Free energy of a five-colour vertex model on the square lattice

Each edge of the infinite square lattice has one of the colours a, b, c, d, e. Counting the distinct colours on its four edges, a vertex has Boltzmann weight 2 with one colour or four colours; 1 with two colours or three colours. Bound κ = lim Z^(1/N), where Z sums these weights on a rectangle of N vertices, with the outgoing edges free. The free energy per vertex is −kT ln κ.

Bounds are rounded outwards (lower ones down, upper ones up), and the gaps between them come from the printed numbers.

Let λₙ and μₙ be the growth factors of Z per row on an open strip and on a cylinder, with rows of n vertices. Building Z column by column instead uses a matrix S that is symmetric, because the weights are mirror symmetric. Rayleigh's principle for S, with half of a strip as trial vector, gives κ^(n−m) ≥ λₙ/λₘ for even m < n, and tr Sⁿ gives κⁿ ≤ μₙ for even n (Calkin–Wilf).

Each growth factor is the top eigenvalue of a transfer matrix T, in which a row stands for the n edges that lead to the next. Rows equivalent under spatial symmetry or any permutation of the states form one class. Entry (i, j) sums the weights of all rows of class j that can follow one of class i.

With no vertices a row is one free edge, so λ₀ = 5.
Strip of 1, on a alone: λ₁ = 150.
Strip of 2, on aa, ab: T = [924 3596; 899 3596], so λ₂ = 2260 + 10√50177 ≈ 4500.0.
Cylinder of 2, joined both ways round, on aa, ab: T = [200 724; 181 718], so μ₂ = 459 + 25√317 ≈ 904.11.
Strip of 3, on aaa, aab, aba, abc: T = [5732 44264 21636 64608; 5533 43712 21500 64695; 5409 43000 21624 64632; 5384 43130 21544 64657] maps (2, 2, 2, 2) to (272480, 270880, 269330, 269430), so 269330/2 ≤ λ₃ ≤ 272480/2. Numerically, λ₃ ≈ 135001.
Cylinder of 3, on aaa, aab, abc: T = [1172 13236 12960; 1103 13000 12930; 1080 12930 12918] maps (2, 2, 2) to (54736, 54066, 53856), so 53856/2 ≤ μ₃ ≤ 54736/2. Numerically, μ₃ ≈ 26996.

Each eigenvalue lies between a Rayleigh quotient and the largest ratio (Tv)ᵢ/vᵢ of a positive vector (Collatz–Wielandt), and what follows uses those enclosures unrounded, or the exact values. The table takes the best m, and gives the least gap so far in ln κ over the estimated entropy, Δ ≈ 3.17 per vertex. The times at n = 3 and 5 include finding μₙ.
n | m | κ ≥ | κ ≤ | gap/Δ | time
1 | 0 | 30.0000 | – | – | <0.01 s
2 | 0 | 30.0000 | 30.0685 | 0.072% | <0.01 s
3 | 2 | 30.0001 | – | 0.072% | 0.01 s
4 | 2 | 30.000149 | 30.000188 | 4.1×10⁻⁵% | 0.06 s
5 | 4 | 30.000149 | – | 4.1×10⁻⁵% | 0.4 s
6 | 4 | 30.000149497 | 30.000149527 | 3.2×10⁻⁸% | 3 s

Parity matters here: μ₃^(1/3) = 29.9986 is below κ.

Altogether 3.40120236488 ≤ ln κ ≤ 3.40120236589. With all weights raised to the powers 1 ∓ 0.0001, μ₆ gives κ ≤ 29.999456331 and κ ≤ 30.000842771. As ln κ is convex in that power, chords to κ ≥ 30.000149497 bound its slope, the mean log weight per vertex: 0.231056 ≤ ⟨ln w⟩ ≤ 0.231088. So the entropy has 3.170114 ≤ ln κ − ⟨ln w⟩ ≤ 3.170147.